Certifying the spin gap of a C₉H₇ cation with one triangle and one hexagon in the Pariser–Parr–Pople model

The neutral parent is C₉H₇, with the SMILES [CH2]C=C1c2ccccc21. Its nine carbons, numbered in that order, have one π orbital each, and the 10 bonds are 1–2–…–9, 3–9 and 4–9. The Hamiltonian is H = −t Σ hᵢⱼ + U Σ nᵢ↑nᵢ↓ + Σ Vᵢⱼ(nᵢ − 1)(nⱼ − 1), where hᵢⱼ = Σσ (c†ᵢσ cⱼσ + h.c.) hops along a bond. Here t = 2.4 eV and U = 11.13 eV. The geometry is idealized as flat, with bonds of 1.4 Å, regular rings, radial bonds from the rings and 120° angles in the chains; 1–2–3–9 is trans. The last sum has each pair of atoms once. At r Å apart, Vᵢⱼ is the Mataga–Nishimoto form U/(1 + Ur/14.4) rounded to 0.01 eV, which at the shortest distances gives 5.35 eV at 1.40 Å, 3.87 eV at 2.425 Å and 3.60 eV at 2.705 Å.

For eight π electrons in this finite lattice model, E(S) is the lowest energy with total spin S. Which spin lies lowest, and by how much?

Bounds are rounded outwards (lower ones down, upper ones up). Gaps and percentages come from the rounded numbers.

The Hückel levels are −6.040, −3.726, −2.400 (twice), 0.690, 2.400 (twice), 4.276 and 4.800 eV, so eight free electrons close a shell below a gap of 3.090 eV. The table has the first four of the five possible spins.

S | multiplets | free electrons | E(S) ≤ (Lanczos vector)
0 | 5,292 | −29.13 | −20.902
1 | 7,560 | −26.04 | −18.646
2 | 2,700 | −21.24 | −15.676
3 | 315 | −15.12 | −11.812

The trial states suggest Δ = E(1) − E(0) ≈ 2.256 eV, but a positive lower bound on Δ needs a lower bound on E(1) above −20.902 eV. We minimize ⟨H⟩ over moments for which ⟨A†B⟩ is a positive semidefinite matrix, and verify the dual solution in interval arithmetic. The sector enters as ⟨A†Z⟩ = 0 for Z = Σnᵢ − 8 and the total Sᶻ − S and S⁺, which annihilate a multiplet's top state. Rung 0 draws A and B from 1, cᵢσ, nᵢ, nᵢ↑nᵢ↓, cᵢ↑cᵢ↓ and the spins Sᵢ, and each later rung adds a family, all together with adjoints, spin-rotated images and i ↔ j.

rung | added | moments | seconds | E(0) ≥ | E(1) ≥ | Δ ≥ | Δ ≤
0 | – | 270 and 495 | 0.4 | −30.022 | −27.124 | −6.222 | 11.376
1 | nᵢ↓cᵢ↑ on the 9 atoms | 378 and 711 | 0.6 | −23.708 | −22.174 | −1.272 | 5.062
2 | c†ᵢσ cⱼσ′ and cᵢσ cⱼσ′ on the 10 bonds | 877 and 2057 | 8.4 | −22.074 | −20.278 | 0.624 | 3.428
3 | Sᶻᵢcⱼ↑ + S⁻ᵢcⱼ↓ on the 10 bonds | 1278 and 2865 | 16 | −21.656 | −19.848 | 1.054 | 3.010
4 | nᵢcⱼ↑ on the 10 bonds | 1936 and 4205 | 43 | −21.451 | −19.592 | 1.310 | 2.805

Rung 2 is the first to prove Δ > 0, and the last bracket is 66% as wide as the expected gap. For the other spins, rung 1 without the condition on S⁺ gives E(S) ≥ −18.759 eV for all S ≥ 2. So the ground state is a singlet, and these bounds put every other spin at least 1.310 eV higher. The differences of each rung's two lower bounds, 1.534, 1.796, 1.808 and 1.859 eV from rung 1 on, are only estimates. At rung 2, a rotation-invariant mixture with only ⟨S²⟩ ≥ 2 has 877 moments and gives E(1) ≥ −21.785 eV, a loss of 1.507 eV. Keeping Sᶻ = 1 but dropping the condition on S⁺ gives −20.281 eV, a loss of 0.003 eV.

Some uncertified moments at rung 4, beside the trial states', are:

moment | S = 0, optimum | S = 0, trial | S = 1, optimum | S = 1, trial
⟨Sᶻ₁⟩ | 0.000 | 0.000 | 0.277 | 0.451
⟨Sᶻ₂⟩ | 0.000 | 0.000 | 0.100 | 0.286
⟨Sᶻ₃⟩ | 0.000 | 0.000 | 0.096 | 0.065
⟨Sᶻ₄⟩ | 0.000 | 0.000 | 0.061 | 0.063
⟨Sᶻ₅⟩ | 0.000 | 0.000 | 0.126 | −0.007
⟨Sᶻ₆⟩ | 0.000 | 0.000 | 0.076 | 0.044
⟨Sᶻ₇⟩ | 0.000 | 0.000 | 0.076 | 0.041
⟨Sᶻ₈⟩ | 0.000 | 0.000 | 0.126 | −0.006
⟨h₁₂⟩ | 1.529 | 1.580 | 0.983 | 0.389
⟨h₂₃⟩ | 0.900 | 0.820 | 1.073 | 1.068
⟨h₃₄⟩ | 1.025 | 1.081 | 0.867 | 0.921
⟨h₃₉⟩ | 1.024 | 1.079 | 0.866 | 0.924
⟨h₄₅⟩ | 1.068 | 1.028 | 0.998 | 1.089
⟨h₄₉⟩ | 0.888 | 0.921 | 0.965 | 0.887
⟨h₅₆⟩ | 1.295 | 1.353 | 1.058 | 1.312
⟨h₆₇⟩ | 1.096 | 1.068 | 1.140 | 1.039
electrons per orbital at −3.726 | 1.910 | 1.920 | 1.878 | 1.875
electrons per orbital at −2.400 | 1.842 | 1.880 | 1.466 | 1.468
electrons per orbital at 0.690 | 0.200 | 0.114 | 0.818 | 0.821
electrons per orbital at 2.400 | 0.086 | 0.081 | 0.170 | 0.159

For the plain Hubbard model on the same graph, in units of t, the first rungs give these lower bounds on Δ.

model | E(0) ≤ | E(1) ≤ | difference | rung 1 | rung 2
Hubbard, U = 1t | −10.487 | −9.360 | 1.127 | 0.865 | 0.927
Hubbard, U = 2t | −9.129 | −8.152 | 0.977 | 0.379 | 0.541
Hubbard, U = 4t | −7.186 | −6.460 | 0.726 | −0.346 | −0.046